Chiral two-photon Rabi model: which of two sectors lies lower

A doublet (σz = ±1, σ₊ = σ₋† = |↑⟩⟨↓|) couples to untruncated oscillators a and b. In units of a's quantum,
H = a†a + 1.25b†b + 0.1σz + 0.4(a²σ₊ + a†²σ₋) + 0.4(b†²σ₊ + b²σ₋).
E₁ is the lowest energy among the states that H connects to |0,0,↓⟩ (no quanta in a, none in b), and E₂ the same for |1,0,↓⟩. Enclose E₂ − E₁.

Bounds are rounded outwards (lower ones down, upper ones up), and pivots are rounded down. Gaps come from the printed numbers.

First sector. a²σ₊ annihilates |0,0,↓⟩, and b†²σ₊ and a†²σ₋ alternately generate |0,0,↓⟩, |0,2,↑⟩, |2,2,↓⟩, |2,4,↑⟩, |4,4,↓⟩, …. In this chain d(n) = ⟨n|H|n⟩ and β(n) = ⟨n−1|H|n⟩², counting sites from 0.
|2j,2j,↓⟩: d(2j) = 2j + 1.25(2j) − 0.1 = 4.5j − 0.1, β(2j) = 0.16(2j)(2j−1).
|2j,2j+2,↑⟩: d(2j+1) = 2j + 1.25(2j+2) + 0.1 = 4.5j + 2.6, β(2j+1) = 0.16(2j+2)(2j+1).
Thus d = −0.1, 2.6, 4.4, 7.1, 8.9, 11.6, 13.4, 16.1, … and β = 0, 0.32, 0.32, 1.92, 1.92, 4.8, 4.8, 8.96, ….

Second sector. a²σ₊ annihilates |1,0,↓⟩, and b†²σ₊ and a†²σ₋ alternately generate |1,0,↓⟩, |1,2,↑⟩, |3,2,↓⟩, |3,4,↑⟩, |5,4,↓⟩, ….
|2j+1,2j,↓⟩: d(2j) = (2j+1) + 1.25(2j) − 0.1 = 4.5j + 0.9, β(2j) = 0.16(2j+1)(2j).
|2j+1,2j+2,↑⟩: d(2j+1) = (2j+1) + 1.25(2j+2) + 0.1 = 4.5j + 3.6, β(2j+1) = 0.16(2j+2)(2j+1).
Thus d = 0.9, 3.6, 5.4, 8.1, 9.9, 12.6, 14.4, 17.1, … and β = 0, 0.32, 0.96, 1.92, 3.2, 4.8, 6.72, 8.96, ….

In the first sector, ψ = (50, −10, 1) has Σψ² = 2601 and Σdψ² = −250 + 260 + 4.4 = 14.4, and the links subtract 2(500√0.32 + 10√0.32) ≥ 576.9, so ⟨H⟩ ≤ (14.4 − 576.9)/2601 ≤ −0.216. For any weight q > 0, a link can lower the energy by at most qψ(n)² + (β/q)ψ(n−1)², by a completed square. So H ≥ diag R, with R(n) = d(n) − q(n) − β(n+1)/q(n+1) and q(0) = 0. In the second sector, q(2j) = 1.25(2j+1) and q(2j+1) = 1.25(2j+2) give, for n ≥ 1,
R(2j) = 4.5j + 0.9 − 1.25(2j+1) − 0.128(2j+1) = 1.744j − 0.478,
R(2j+1) = 4.5j + 3.6 − 1.25(2j+2) − 0.128(2j+2) = 1.744j + 0.844.
Beyond site 3, R(n) ≥ R(4) = 3.01 ≥ x = 0.776, so there the pivots of H − x, eliminated inwards by p(n) = d(n) − x − β(n+1)/p(n+1), are at least q(n). From q(4) = 6.25, rounding down:
p(3): 7.324 − 3.2/6.25 → 6.812
p(2): 4.624 − 1.92/6.812 → 4.342
p(1): 2.824 − 0.96/4.342 → 2.602
p(0): 0.124 − 0.32/2.602 → 0.001
All are positive, so E₂ ≥ 0.776 > −0.216 ≥ E₁.

Conversely, for E₂, ψ = (20, −4, 1) has Σψ² = 417 and Σdψ² = 360 + 57.6 + 5.4 = 423, and the links subtract 2(80√0.32 + 4√0.96) ≥ 98.34, so ⟨H⟩ ≤ (423 − 98.34)/417 ≤ 0.779. For E₁, q(2j) = 1.6(2j) and q(2j+1) = 1.6(2j+2) give
R(2j) = 4.5j − 0.1 − 1.6(2j) − 0.1(2j+1) = 1.1j − 0.2,
R(2j+1) = 4.5j + 2.6 − 1.6(2j+2) − 0.1(2j+1) = 1.1j − 0.7.
Beyond site 3, R(n) ≥ R(5) = 1.5 ≥ x = −0.218, and from q(4) = 6.4:
p(3): 7.318 − 1.92/6.4 → 7.018
p(2): 4.618 − 1.92/7.018 → 4.344
p(1): 2.818 − 0.32/4.344 → 2.744
p(0): 0.118 − 0.32/2.744 → 0.001
Hence 0.992 ≤ E₂ − E₁ ≤ 0.779 + 0.218 = 0.997.

With more digits, and the two gaps' sum relative to the splitting of about 0.994:
last site kept | E₁ | E₂ | both gaps/splitting | decided | time
1 | [−0.2178, −0.2137] | [0.775, 0.787] | 0.016 | yes | 7 ms
2 | [−0.21668, −0.21648] | [0.77677, 0.77762] | 0.0011 | yes | 7 ms
3 | [−0.2166615, −0.2166536] | [0.777010, 0.777056] | 5.4e-5 | yes | 7 ms
So 0.993663 ≤ E₂ − E₁ ≤ 0.993718 from the last row, against 1 without the coupling. The last row's upper states have ⟨a†a⟩ ≈ 0.00143, ⟨b†b⟩ ≈ 0.0830 and ⟨σz⟩ ≈ −0.918, against ⟨a†a⟩ ≈ 1.00, ⟨b†b⟩ ≈ 0.0949 and ⟨σz⟩ ≈ −0.910 (uncertified).

With the couplings scaled by λ:
λ | E₂ − E₁
0.25 | [0.999, 1.000]
0.5 | [0.999, 1.000]
0.75 | [0.998, 0.999]
1 | [0.993, 0.994]
1.25 | [0.984, 0.985]
1.5 | [0.967, 0.968]
2 | [0.887, 0.888]